Exactly solvable pieces for the spin-1/2 Heisenberg model on an eight-coordinated tetragonal net, J = (1, 2/3)

Spins 1/2 sit on an infinite eight-coordinated tetragonal net. Its 3D cell has four sites (A1 to A4), and A2(0,0,−2) is A2 shifted by (0,0,−2) cells. Each cell's 16 bonds form two symmetry classes:
class 1, J₁ = 1: A1–A2, A1–A2(0,0,−2), A1–A4(−1,0,1), A1–A4(−1,0,−1), A2–A3(−1,0,1), A2–A3(−1,0,−1), A3–A4, A3–A4(0,0,2) (making one-dimensional strands)
class 2, J₂ = 2/3: A1–A2(0,1,0), A1–A2(0,1,−1), A1–A4, A1–A4(0,0,−1), A2–A3, A2–A3(0,0,−1), A3–A4(0,−1,0), A3–A4(0,−1,1) (making one-dimensional strands)
H = Σ J Sᵢ·Sⱼ counts each bond once, with ħ = 1. Bound the ground-state energy per site, e.

Decimal bounds are rounded outwards (lower ones down, upper ones up). Gaps and percentages come from the printed numbers.

Let cₖ be the mean of ⟨S·S⟩ over class k. The classes have 2 and 2 bonds per site, so e = 2c₁ + (4/3)c₂. An operator inequality on a small piece, averaged over its symmetry copies, constrains c₁ and c₂ in any state. Minimizing e under such constraints gives a lower bound. A piece's sites are numbered as listed, and a sum of spins shares its letter with its quantum number.

Single bonds allow −3/4 ≤ c₁, c₂ ≤ 1/4, so e ≥ −5/2, with the optimum c = (−3/4, −3/4).

Stars.
(a) On the four-arm star {A1, A2, A2(0,0,−2), A4(−1,0,1), A4(−1,0,−1)}, K = S₂+S₃+S₄+S₅ and T = S₁+K give S₁·K = (1/2)T(T+1) − (1/2)K(K+1) − 3/8, with minimum −3/2 at (K, T) = (2, 3/2) (next −1 at (1, 1/2), then 0 at (0, 1/2)). Its four bonds of class 1 give 4c₁ ≥ −3/2, which the last optimum's −3 violates.
(b) On the eight-arm star {A1, A2, A4, A2(0,1,0), A4(0,0,−1), A2(0,1,−1), A2(0,0,−2), A4(−1,0,1), A4(−1,0,−1)}, K = S₂+…+S₉ and T = S₁+K give S₁·K = (1/2)T(T+1) − (1/2)K(K+1) − 3/8, with minimum −5/2 at (K, T) = (4, 7/2) (next −2 at (3, 5/2), then −3/2 at (2, 3/2)). Its bonds 1–2, 1–7, 1–8, 1–9 (class 1) and 1–3, 1–4, 1–5, 1–6 (class 2) give 4c₁ + 4c₂ ≥ −5/2, which the last optimum's −6 violates.
By (a) and (b), e = (1/6)(4c₁) + (1/3)(4c₁ + 4c₂) ≥ −1/4 − 5/6 = −13/12, now at c = (−3/8, −1/4).

Complete multipartite pieces.
(c) On the complete bipartite graph of 2 + 4 sites {A1, A3(0,1,−1), A4, A2(0,1,0), A4(0,0,−1), A2(0,1,−1)}, K = S₁+S₂, L = S₃+S₄+S₅+S₆ and T = K+L give K·L = (1/2)T(T+1) − (1/2)L(L+1) − (1/2)K(K+1), with minimum −3 at (K, L, T) = (1, 2, 1) (next −2 at (1, 1, 0)). Its eight bonds of class 2 give 8c₂ ≥ −3, which the last optimum's −2 satisfies.
They gain nothing, as c = (−3/8, −1/4) still satisfies all 3 inequalities kept for these pieces. The others are 2c₁ + 2c₂ ≥ −2, from equal weights on the square {A1, A3, A2, A4} (opposite corners first); and 8c₁ ≥ −3, from equal weights on the complete bipartite graph of 2 + 4 sites {A1, A3(−1,0,−1), A2, A2(0,0,−2), A4(−1,0,1), A4(−1,0,−1)}.

Trial states give upper bounds.
Put A2 and A4 down and A1 and A3 up in every cell. Then 8 of 8 and 8 of 8 bonds are antiparallel, so c = (−1/4, −1/4) and e ≤ −5/6 < −0.8333.
On each antiparallel bond, with i up and j down, now apply exp(−2iθ SˣᵢSʸⱼ), and write s = sin θ, u = cos θ. These gates commute, and a partner of spin S shortens a site's mean spin by u^(2S). Summing 2S over a site's partners gives m = 8. With g = uᵐ⁻¹, a gated bond's ⟨S·S⟩ is multiplied by gᵢgⱼ + s(gᵢ + gⱼ):
  c₁ = −(1/4)u¹⁴ − (1/2)su⁷
  c₂ = −(1/4)u¹⁴ − (1/2)su⁷
At s = 0.13, c ≈ (−0.28312, −0.28312) and e ≤ −0.9437.

Each row keeps the pieces above it, except in the last column. Gaps run from the exact fractions above to the −0.9437 of the gated state, relative to its magnitude.
pieces added | inequalities kept for these pieces (the strongest for each left side) | e ≥ | gap | e ≥ from these and single bonds
single bonds | 4 | −2.5000 | 165% | −2.5000
stars | 7 | −1.0834 | 15% | −1.0834
complete multipartite pieces | 3 | −1.0834 | 15% | −1.2500
The last column also rests on:
  for complete multipartite pieces, e = (1/6)(8c₂) + (1/4)(8c₁) ≥ −1/2 − 3/4 = −5/4
Of the inequalities kept in all rows together, five aren't printed above, as no bound in the table needs them.

So −1.0834 ≤ e ≤ −0.9437. The gated state leaves slack 0.3675 in (a) and 0.2350 in (b). Multiplied by 1/6 and 1/3, that is 44% and 56% of the gap of 0.1397. With e ≤ −0.9437, single bonds and the lettered inequalities force −0.375 ≤ c₁ ≤ −0.221; −0.375 ≤ c₂ ≤ −0.145.

Varying J₂ alone needs no new inequality. The bound is then a broken line:
J₂ | optimal c | e ≥
0 to 1 | (−3/8, −1/4) | −3/4 − (1/2)J₂
1 to 2 | (−1/4, −3/8) | −1/2 − (3/4)J₂